A sum of squares for spinless fermions on an open chain of seven sites

The c are fermion operators, and n = c†c. There are N particles. Enclose the lowest eigenvalue E₀ of
  H = 2n₁n₂ + 2n₂n₃ + 2n₃n₄ + 2n₄n₅ + 2n₅n₆ + 2n₆n₇ − (c†₁c₂ + c†₂c₃ + c†₃c₄ + c†₄c₅ + c†₅c₆ + c†₆c₇ + h.c.); N = 5

Bounds are rounded outwards (lower ones down, upper ones up). Unless stated otherwise, percentages come from the rounded numbers as printed.

The aim is to write the energy as a constant plus squares A†A, whose means cannot be negative. H is unchanged by complex conjugation and the site permutation (1 7)(2 6)(3 5). Average the ground state over the group that these generate, and write ≃ between operators that then have equal means. Then H ≃ −4c†₁c₂ − 4c†₂c₃ − 4c†₃c₄ + 4n₁n₂ + 4n₂n₃ + 4n₃n₄. Take
  A₁ = 12c†₅ − 8n₄c†₅ + 3n₅c†₆ − n₆c†₅
    A₁†A₁ = 144 − 128n₄ − 135n₅ − 23n₆ + 128n₄n₅ + 16n₄n₆ + 14n₅n₆ − 16n₄n₅n₆ − (33c†₅c₆ − 24n₄c†₅c₆ + h.c.) ≃ 144 − 23n₂ − 135n₃ − 128n₄ − 66c†₂c₃ + 14n₂n₃ + 16n₂n₄ + 128n₃n₄ + 48n₄c†₂c₃ − 16n₂n₃n₄
  A₂ = 5c†₆ + 12c†₇ − 4n₆c†₇
    A₂†A₂ = 169 − 105n₆ − 144n₇ + 80n₆n₇ − (40c†₆c₇ + h.c.) ≃ 169 − 144n₁ − 105n₂ − 80c†₁c₂ + 80n₁n₂
  A₃ = 3c†₃ + 7c†₄ + 3n₄c†₅
    A₃†A₃ = 58 − 9n₃ − 40n₄ − 9n₄n₅ − (21c†₃c₄ + 21c†₄c₅ + 9n₄c†₃c₅ + h.c.) ≃ 58 − 9n₃ − 40n₄ − 84c†₃c₄ − 9n₃n₄ − 18n₄c†₃c₅
  A₄ = c†₃c₄ − c†₄c₃ − 3c†₅c₄ + 4n₅n₆
    A₄†A₄ = n₃ + 10n₄ − 2n₃n₄ − 9n₄n₅ + 16n₅n₆ + (3n₄c†₃c₅ − 12n₆c†₄c₅ + h.c.) ≃ n₃ + 10n₄ + 16n₂n₃ − 11n₃n₄ − 24n₂c†₃c₄ + 6n₄c†₃c₅
  A₅ = n₂ − n₃ − n₄ + 2c†₃c₂ (a G condition, as squares of one-body operators are called)
    A₅†A₅ = 5n₂ + n₃ + n₄ − 6n₂n₃ − 2n₂n₄ + 2n₃n₄ − (2c†₂c₃ + 2n₄c†₂c₃ + h.c.) ≃ 5n₂ + n₃ + n₄ − 4c†₂c₃ − 6n₂n₃ − 2n₂n₄ + 2n₃n₄ − 4n₄c†₂c₃
  A₆ = 5c†₂c†₃ + c†₂c†₄ (a Q condition, as squares of pairs c†c† are called)
    A₆†A₆ = 26 − 26n₂ − 25n₃ − n₄ + 25n₂n₃ + n₂n₄ − (5c†₃c₄ − 5n₂c†₃c₄ + h.c.) ≃ 26 − 26n₂ − 25n₃ − n₄ − 10c†₃c₄ + 25n₂n₃ + n₂n₄ + 10n₂c†₃c₄
  (Σn − 5) ≃ −5 + 2n₁ + 2n₂ + 2n₃ + n₄, whose mean is 0
Let W = 4A₁†A₁ + 6A₂†A₂ + 3A₃†A₃ + 9A₄†A₄ + 46A₅†A₅ + 22A₆†A₆ + 532(Σn − 5), and compare it with the energy term by term:
operator | coefficient in W | in 120H
c†₁c₂ | 6·(−80) = −480 | −480
c†₂c₃ | 4·(−66) + 46·(−4) = −448 | −480
c†₃c₄ | 3·(−84) + 22·(−10) = −472 | −480
n₁n₂ | 6·80 = 480 | 480
n₂n₃ | 4·14 + 9·16 + 46·(−6) + 22·25 = 474 | 480
n₃n₄ | 4·128 + 3·(−9) + 9·(−11) + 46·2 = 478 | 480
n₃ | 4·(−135) + 3·(−9) + 9 + 46 + 22·(−25) + 532·2 = 2 | 0
n₄ | 4·(−128) + 3·(−40) + 9·10 + 46 + 22·(−1) + 532 = 14 | 0
n₂ | 4·(−23) + 6·(−105) + 46·5 + 22·(−26) + 532·2 = 0 | 0
n₂n₄ | 4·16 + 46·(−2) + 22 = −6 | 0
n₂n₃n₄ | 4·(−16) = −64 | 0
n₄c†₂c₃ | 4·48 + 46·(−4) = 8 | 0
n₁ | 6·(−144) + 532·2 = 200 | 0
n₄c†₃c₅ | 3·(−18) + 9·6 = 0 | 0
n₂c†₃c₄ | 9·(−24) + 22·10 = 4 | 0
1 | 4·144 + 6·169 + 3·58 + 22·26 + 532·(−5) = −324 | 0
So 120H ≃ W + 324 − 200n₁ − 2n₃ − 14n₄ − 32c†₂c₃ − 8c†₃c₄ + 6n₂n₃ + 6n₂n₄ + 2n₃n₄ − 4n₂c†₃c₄ − 8n₄c†₂c₃ + 64n₂n₃n₄. As ⟨W⟩ ≥ 0 and products of n's have means in [0, 1] and the other terms in [−½, ½], E₀ ≥ (324 − 200 − 2 − 14 − 16 − 4 − 2 − 4)/120 = 41/60 ≥ 0.6833.

For an upper bound, take the product (unnormalized; a ket lists its sites' occupations, and its own creation operators stand in the order of those sites):
  3|111010⟩ + 2|111001⟩ + 5|110110⟩ + 6|110101⟩ + 2|110011⟩ + 5|101110⟩ + 6|101101⟩ + 4|101011⟩ + |100111⟩ + 2|011110⟩ + 2|011101⟩ + |011011⟩ on sites 1, 2, 3, 4, 5 and 6, with ⟨c†₁c₂⟩ = 26/165, ⟨c†₂c₃⟩ = ⟨n₃n₄⟩ = 23/55, ⟨c†₃c₄⟩ = 31/165, ⟨c†₄c₅⟩ = 38/165, ⟨c†₅c₆⟩ = 14/33, ⟨n₁n₂⟩ = 26/55, ⟨n₂n₃⟩ = ⟨n₅n₆⟩ = 2/15, ⟨n₄n₅⟩ = 1/3, ⟨n₆⟩ = 34/55
  |1⟩ on site 7
The blocks are created one after another. Between two of them, hopping has mean 0, and densities are independent. This gives −2·(26/165) − 2·(23/55) − 2·(31/165) − 2·(38/165) − 2·(14/33) = −156/55 from the hopping and 2·(26/55) + 4·(2/15) + 2·(23/55) + 2·(1/3) + 2·(34/55) = 232/55 from the interaction. So ⟨H⟩ = 76/55 ≤ 1.3819.

Hence 0.6833 ≤ E₀ ≤ 1.3819, a gap of 25% of the energy that the trial state gains by hopping (2.836). Numerically (uncertified) E₀ ≈ 1.2196, so the lower bound has 77% of the slack. Of the unrounded lower bound's slack in the ground state, in shares rounded to add up, the squares in turn hold 4%, 26%, 3%, 21%, 5%, under 1%, and the leftover terms 41%.